Proving Temple's hypothesis for ¹Σ⁺, ³Σ⁺ and ³Π in Li₂He⁶⁺ (line with spacings R and 2R, R = 1 bohr)

Two electrons move in the continuum around fixed nuclei: He, Li(1) and Li(2) lie on a line in that order, with spacings R and 2R, where R = 1. In atomic units Ĥ = h₁ + h₂ + 1/r₁₂, with h = −∇²/2 − 2/r_He − 3/r_Li(1) − 3/r_Li(2). Energies omit the nuclear repulsion, 6/1 + 9/2 + 6/3 = 12.5. The point group is C∞v, of whose rotations about the z axis only multiples of 45° are used to sort the states. In each of the sectors ¹Σ⁺ (totally symmetric), ³Σ⁺ and ³Π (transforming like x), the levels are E₀ ≤ E₁ ≤ …, with each multiplet counted once. How much repulsion must a bound on E₁ keep for Temple's inequality to bound E₀?

Bounds are rounded outwards (lower ones and ρ down, upper ones up). Gaps and widths come from the printed numbers, and the gaps are rounded up.

For a normalized ψ of K symmetrized correlated Gaussians, λ = ⟨Ĥ⟩ is an upper bound and r = (Ĥ − λ)ψ is the residual. If λ < ρ ≤ E₁, then (Ĥ − E₀)(Ĥ − ρ) ≥ 0, which gives Temple's E₀ ≥ λ − ‖r‖²/(ρ − λ). Even with half its kinetic energy, h is certified to stay above −14.4. So with T the electrons' kinetic energy and any s > 0, Ĥ + c ≥ (T + s)/2 for c = 28.8 + s/2. Dividing the product by Ĥ + c discounts the residual's short wavelengths, and gives the weighted bound E₀ ≥ λ − μ(ρ + c)/(ρ − λ) for a certified μ ≥ 2⟨r|(T + s)⁻¹|r⟩. Both norms are rounded up far enough to cover the rounding of λ.

The states of h below −1.94 are counted by the eigenvalues above 1 of its Birman–Schwinger kernel. Expanding that in 1518 Sturmians, with a bound on the rest, shows that eigenvalue number 19 is at most 0.974, so there are only 18: 8×σ + 4×π + δ. Gaussian orbitals |i⟩ approximate those, and 3×π + 4×σ more, marked °, allow for correlation. Bounds on their residuals prove h ≥ Σ eᵢ|i⟩⟨i| − 1.94(1 − P), where P projects on all 28. These are the main ones used below, with their radius about the centre of charge, their mean inverse distance from each kind of centre (which shows where they sit) and their e:

orbital | √⟨r²⟩ | ⟨1/r_He⟩ | ⟨1/r_Li(1)⟩ | ⟨1/r_Li(2)⟩ | e
1σ | 0.836 | 1.15 | 2.92 | 0.49 | −8.085
2σ | 1.55 | 0.35 | 0.53 | 2.96 | −6.699
3σ | 1.51 | 2.09 | 1.24 | 0.42 | −5.248
1π | 1.42 | 0.74 | 0.97 | 0.49 | −3.867
4σ | 1.4 | 0.60 | 1.04 | 0.84 | −3.734
2π | 1.9 | 0.51 | 0.58 | 0.76 | −3.061
5σ | 2.0 | 0.63 | 0.62 | 0.61 | −2.864
7σ | 2.7 | 0.70 | 0.60 | 0.38 | −2.378
4π | 2.6 | 0.44 | 0.49 | 0.44 | −2.097
5π° | 2.0 | 0.61 | 0.70 | 0.89 | −1.575
9σ° | 2.1 | 0.68 | 0.62 | 1.10 | −1.377
10σ° | 1.6 | 1.32 | 1.26 | 0.88 | −1.189
7π° | 2.1 | 0.65 | 0.94 | 0.80 | −0.760

Without repulsion a configuration has its bare energy, the sum of its e. A state with an electron outside P is only known to lie above −8.085 − 1.94 = −10.025, a ceiling on every bound from these orbitals. Bazley's projection restores part of the repulsion: by Cauchy–Schwarz, 1/r₁₂ is at least the operator that is (Q r₁₂ Q)⁻¹ on a set Q of configurations and 0 elsewhere, so that replacement lowers every level. A bound is set either by an eigenvalue of the matrix inside Q or by something left outside. Q starts from the lowest two configurations. Each later step adds the lowest one outside if that holds the bound down, and otherwise the one that gains most at that step. The first few give a certificate: with their bare energies D on a diagonal and a rounded matrix M ≥ Q r₁₂ Q, completing squares in D + M⁻¹ − x leaves as many negative ones as there are eigenvalues below x. That is done with the exact M⁻¹ and shown rounded, without terms under 0.0005, and rounding M and x can leave it a little below the table's row for the same configurations. The conclusions use each table's last row, and not these short certificates. Each table also shows how far below λ the two bounds on E₀ fall with that ρ, rounded up.

¹Σ⁺ has 12·13/2 (σ⊗σ) + 7·8/2 (π⊗π) + 1·2/2 (δ⊗δ) = 107 configurations. With K = 256 (39 s), λ = −14.51092, ‖r‖² = 0.689, s = 5, c = 31.3 and μ = 1.70×10⁻⁵.

added to Q | its bare energy | ρ set by | ρ | ρ − λ | Temple gap | weighted gap
nothing |  | 1σ 2σ | −14.784 | −0.27308 | no bound | no bound
(1σ)² | −8.085 − 8.085 = −16.170 | 1σ 2σ | −14.784 | −0.27308 | no bound | no bound
1σ 2σ | −8.085 − 6.699 = −14.784 | Q's matrix | −14.304 | 0.20692 | 3.33 | 0.00140
1σ 4σ | −8.085 − 3.734 = −11.819 | Q's matrix | −14.293 | 0.21792 | 3.17 | 0.00133
2σ 3σ | −6.699 − 5.248 = −11.947 | Q's matrix | −14.286 | 0.22492 | 3.07 | 0.00129
1σ 5σ | −8.085 − 2.864 = −10.949 | Q's matrix | −14.283 | 0.22792 | 3.03 | 0.00127
1σ 9σ° | −8.085 − 1.377 = −9.462 | Q's matrix | −14.281 | 0.22992 | 3.00 | 0.00126
all 107 |  | Q's matrix | −14.264 | 0.24692 | 2.80 | 0.00118

In this order it takes two configurations to lift ρ above λ. For the first three, with x = −14.294:

rows of M | rows of M⁻¹, to four decimals | diagonal of D + M⁻¹ − x
0.748  −0.094  −0.204 | 1.3996  0.0797  0.1931 | −0.4764
−0.094  2.123  −0.195 | 0.0797  0.4810  0.0706 | −0.0090
−0.204  −0.195  1.559 | 0.1931  0.0706  0.6755 | 3.1505

The quadratic form is about 3.151(v₃ + 0.061v₁ + 0.022v₂)² − 0.488(v₁ − 0.154v₂)² + 0.0011v₂². Outside Q nothing is below (2σ)² at −13.398, so E₁ ≥ −14.294, against the table's −14.293.

³Σ⁺ has 12·11/2 (σ⊗σ) + 7·6/2 (π⊗π) = 87 configurations. With K = 256 (38 s), λ = −14.2769233, ‖r‖² = 0.503, s = 5, c = 31.3 and μ = 5.16×10⁻⁶.

added to Q | its bare energy | ρ set by | ρ | ρ − λ | Temple gap | weighted gap
nothing |  | 1σ 3σ | −13.333 | 0.9439233 | 0.533 | 0.0000983
1σ 2σ | −8.085 − 6.699 = −14.784 | 1σ 3σ | −13.333 | 0.9439233 | 0.533 | 0.0000983
1σ 3σ | −8.085 − 5.248 = −13.333 | Q's matrix | −12.540 | 1.7369233 | 0.290 | 0.0000558
3σ 4σ | −5.248 − 3.734 = −8.982 | Q's matrix | −12.527 | 1.7499233 | 0.288 | 0.0000554
1σ 7σ | −8.085 − 2.378 = −10.463 | Q's matrix | −12.516 | 1.7609233 | 0.286 | 0.0000551
3σ 10σ° | −5.248 − 1.189 = −6.437 | Q's matrix | −12.508 | 1.7689233 | 0.285 | 0.0000549
1σ 10σ° | −8.085 − 1.189 = −9.274 | Q's matrix | −12.504 | 1.7729233 | 0.284 | 0.0000548
all 87 |  | Q's matrix | −12.478 | 1.7989233 | 0.280 | 0.0000540

Dropping the repulsion already gives ρ > λ. For the first three, with x = −12.528:

rows of M | rows of M⁻¹, to four decimals | diagonal of D + M⁻¹ − x
2.143  −0.073  −0.003 | 0.4676  0.0276  0.0035 | −1.7884
−0.073  1.265  −0.222 | 0.0276  0.8068  0.0840 | 0.0018
−0.003  −0.222  2.134 | 0.0035  0.0840  0.4773 | 4.0233

The quadratic form is about 4.023(v₃ + 0.001v₁ + 0.021v₂)² − 1.788(v₁ − 0.015v₂)² + 0.0005v₂². Outside Q nothing is below 2σ 3σ at −11.947, so E₁ ≥ −12.528, against the table's −12.527.

³Π has 12·7 (σ⊗π) + 7·1 (π⊗δ) = 91 configurations. With K = 256 (68 s), λ = −11.16203, ‖r‖² = 0.480, s = 10, c = 33.8 and μ = 5.05×10⁻⁵. This ψ also reaches ³Φ, which Bazley's bound puts above −10.025.

added to Q | its bare energy | ρ set by | ρ | ρ − λ | Temple gap | weighted gap
nothing |  | 1σ 2π | −11.146 | 0.01603 | 30.0 | 0.07137
1σ 1π | −8.085 − 3.867 = −11.952 | 1σ 2π | −11.146 | 0.01603 | 30.0 | 0.07137
1σ 2π | −8.085 − 3.061 = −11.146 | Q's matrix | −10.652 | 0.51003 | 0.942 | 0.00230
1σ 5π° | −8.085 − 1.575 = −9.660 | Q's matrix | −10.637 | 0.52503 | 0.915 | 0.00223
1σ 4π | −8.085 − 2.097 = −10.182 | Q's matrix | −10.634 | 0.52803 | 0.910 | 0.00222
1σ 7π° | −8.085 − 0.760 = −8.845 | Q's matrix | −10.630 | 0.53203 | 0.903 | 0.00220
3σ 2π | −5.248 − 3.061 = −8.309 | Q's matrix | −10.628 | 0.53403 | 0.899 | 0.00220
all 91 |  | Q's matrix | −10.616 | 0.54603 | 0.880 | 0.00215

Dropping the repulsion already gives ρ > λ. For the first three, with x = −10.638:

rows of M | rows of M⁻¹, to four decimals | diagonal of D + M⁻¹ − x
1.424  −0.222  −0.062 | 0.7168  0.0830  0.0371 | −0.5972
−0.222  2.098  −0.407 | 0.0830  0.5048  0.0999 | −0.0032
−0.062  −0.407  2.108 | 0.0371  0.0999  0.4948 | 1.4728

The quadratic form is about 1.473(v₃ + 0.025v₁ + 0.068v₂)² − 0.598(v₁ − 0.135v₂)² + 0.0009v₂². Outside Q nothing is below 2σ 1π at −10.566, so E₁ ≥ −10.638, against the table's −10.637.

Below, E₀ is enclosed by λ and the smallest gap. Separate Ritz calculations bound E₁ from above. The width of E₀'s enclosure is given relative to the ionization energy (the ion's ground energy, from a separate trial function, less this level's upper bound: −8.077 + 14.510 = 6.433 for ¹Σ⁺, −8.077 + 14.276 = 6.199 for ³Σ⁺, −8.077 + 11.162 = 3.085 for ³Π).

sector | leading configurations of E₀ → E₁ (uncertified) | E₀ | width | E₁ | E₁ − E₀
¹Σ⁺ | (1σ)² (84%) → 1σ 2σ (86%) | [−14.51210, −14.51092] | 0.018% | [−14.264, −14.228] | [0.246, 0.285]
³Σ⁺ | 1σ 2σ (over 99%) → 1σ 3σ (99%) | [−14.2769773, −14.2769233] | 0.00087% | [−12.478, −12.422] | [1.798, 1.855]
³Π | 1σ 1π (95%) → 1σ 2π (95%) | [−11.16418, −11.16203] | 0.070% | [−10.616, −10.582] | [0.546, 0.583]

The second Ritz value of ψ's Gaussians, −12.406 in ³Σ⁺, is above E₁ and would be a false ρ. The lowest triplet is ³Σ⁺, as the same methods give ³Π ≥ −11.16418 and at least −10.025 in every other sector.